Temple's bound with a proved gap for a 16-site piece of the square lattice in the Hubbard model

The sites, with one orbital each, lie on a square grid:

 1   2
 3   4   5   6   7
 8   9  10  11  12  13  14
                    15  16

The 21 nearest-neighbour bonds are 1–2, 3–4–5–6–7, 8–9–…–14, 15–16, 1–3, 2–4, 3–8, 4–9, 5–10, 6–11, 7–12, 13–15 and 14–16. The Hamiltonian is H = −t Σ hᵢⱼ + U Σ nᵢ↑nᵢ↓, where hᵢⱼ = Σσ (c†ᵢσ cⱼσ + h.c.) hops along a bond. Here t = 1 and U = 6, so energies are in units of t.

With four electrons and total spin 0, this finite lattice model has 5,440 multiplets, with energies E₀ ≤ E₁ ≤ …. We bound E₀ from both sides, using only products of the Hamiltonian with vectors.

Bounds are rounded outwards: lower ones (including Temple's ρ) down, and upper ones (the mean energies) up. Differences and percentages come from the printed numbers.

Temple's inequality says that a state with mean energy m and variance σ² gives E₀ ≥ m − σ²/(ρ − m), provided that m < ρ ≤ E₁. It follows from ⟨(H − E₀)(H − ρ)⟩ ≥ 0. A Ritz value for E₁ is an upper bound, so it can't serve as ρ. But the repulsion is positive, so no level Eⱼ falls as U grows, and at U = 0 all are known. The one-electron levels are ±2.8671, ±2.3681, ±1.9931, ±1.3255, ±1, ±0.5428, ±0.3843 and 0 (twice). Listing their occupations from the lowest up, the free singlets begin:

level | occupations | energy
E₀ | 22 | −10.4704
E₁ | 211 | −10.0954
E₂ | 202 | −9.7204
E₃ | 121 | −9.5964
E₄ | 2101 | −9.4278
E₅ | 112 | −9.2214

The free E₁ gives ρ = −10.096, but at U = 6 the best trial state has m = −9.6733711, which is above it. So start from E₄ ≥ −9.428 and raise U in steps, with the start and the steps planned from the numerical low spectrum up to the final U. Eⱼ ≥ x means that at most j levels lie below x, so finding i of them in a window under x leaves at most j − i below the window, there and at all larger U. Residuals verify each value to 10⁻⁴ (0.08 s in all, without the planning).

U | known | eigenvalues found below that | conclusion
0.65 | E₄ ≥ −9.428 | −9.4394 | E₃ ≥ −9.440
1.15 | E₃ ≥ −9.440 | −9.4466 | E₂ ≥ −9.447
3 | E₂ ≥ −9.447 | −9.4522 | E₁ ≥ −9.453

So ρ = −9.453 is valid at U = 6, whereas such a chain from E₂ or E₃ is estimated to end near −9.73 or −9.61. The trial states are Lanczos vectors grown from the free ground singlet, which has Σ⟨nᵢ↑nᵢ↓⟩ = 0.0050 + 0.0069 + 0.0255 + 0.0624 + 0.0186 + 0.0205 + 0.0105 + 0.0072 + 0.0220 + 0.0158 + 0.0296 + 0.0391 + 0.0235 + 2×0.0041 + 0.0020 = 0.2968, and so m ≈ −10.4704 + 6×0.2968. The tridiagonal matrix begins with −8.69, 1.54, 5.08, 4.76, 1.19 on its diagonal and 2.97, 3.89, 8.72, 5.18 beside it. Lehmann's bound is Temple's for the vector of the same Krylov space that makes it highest. Widths are shares of the 0.984 that m gains in all.

Lanczos steps | m ≥ E₀ | σ² | ρ − m | Temple | width | Lehmann | width
0 | −8.689 | 8.82 | −0.764 | no bound | – | no bound | –
1 | −9.4889 | 1.02 | 0.0359 | −38.0 | 2897% | −37.1 | 2806%
2 | −9.5649 | 0.426 | 0.1119 | −13.4 | 390% | −12.36 | 284%
3 | −9.613 | 0.146 | 0.160 | −10.53 | 93% | −10.25 | 65%
4 | −9.631 | 0.113 | 0.178 | −10.27 | 65% | −9.94 | 31%
6 | −9.658 | 0.0501 | 0.205 | −9.91 | 26% | −9.745 | 8.8%
8 | −9.6687 | 0.0161 | 0.2157 | −9.744 | 7.7% | −9.698 | 3.0%
10 | −9.6718 | 0.00479 | 0.2188 | −9.694 | 2.3% | −9.6809 | 0.92%
12 | −9.6728 | 0.00150 | 0.2198 | −9.6797 | 0.70% | −9.6757 | 0.29%
15 | −9.67323 | 0.000514 | 0.22023 | −9.6756 | 0.24% | −9.67390 | 0.068%
20 | −9.6733711 | 0.00001542 | 0.2203711 | −9.673442 | 0.0072% | −9.673406 | 0.0035%

Taking E₀ ≈ −9.6733711, after six steps the upper bound is off by 0.015 and Temple's by 0.24. The inequality allows the admixed states to sit at ρ, 0.220 above E₀, while their typical excitation energy σ²/(m − E₀) is 0.0501/0.015 ≈ 3.3. The numerical E₁ ≈ −9.163 in place of ρ would narrow Temple's last bracket by a factor of 2.32. Temple's last bound is −9.673442, and Lehmann's best gives −9.673406 ≤ E₀ ≤ −9.6733711. This singlet is nondegenerate, with the next at least 0.2203711 higher.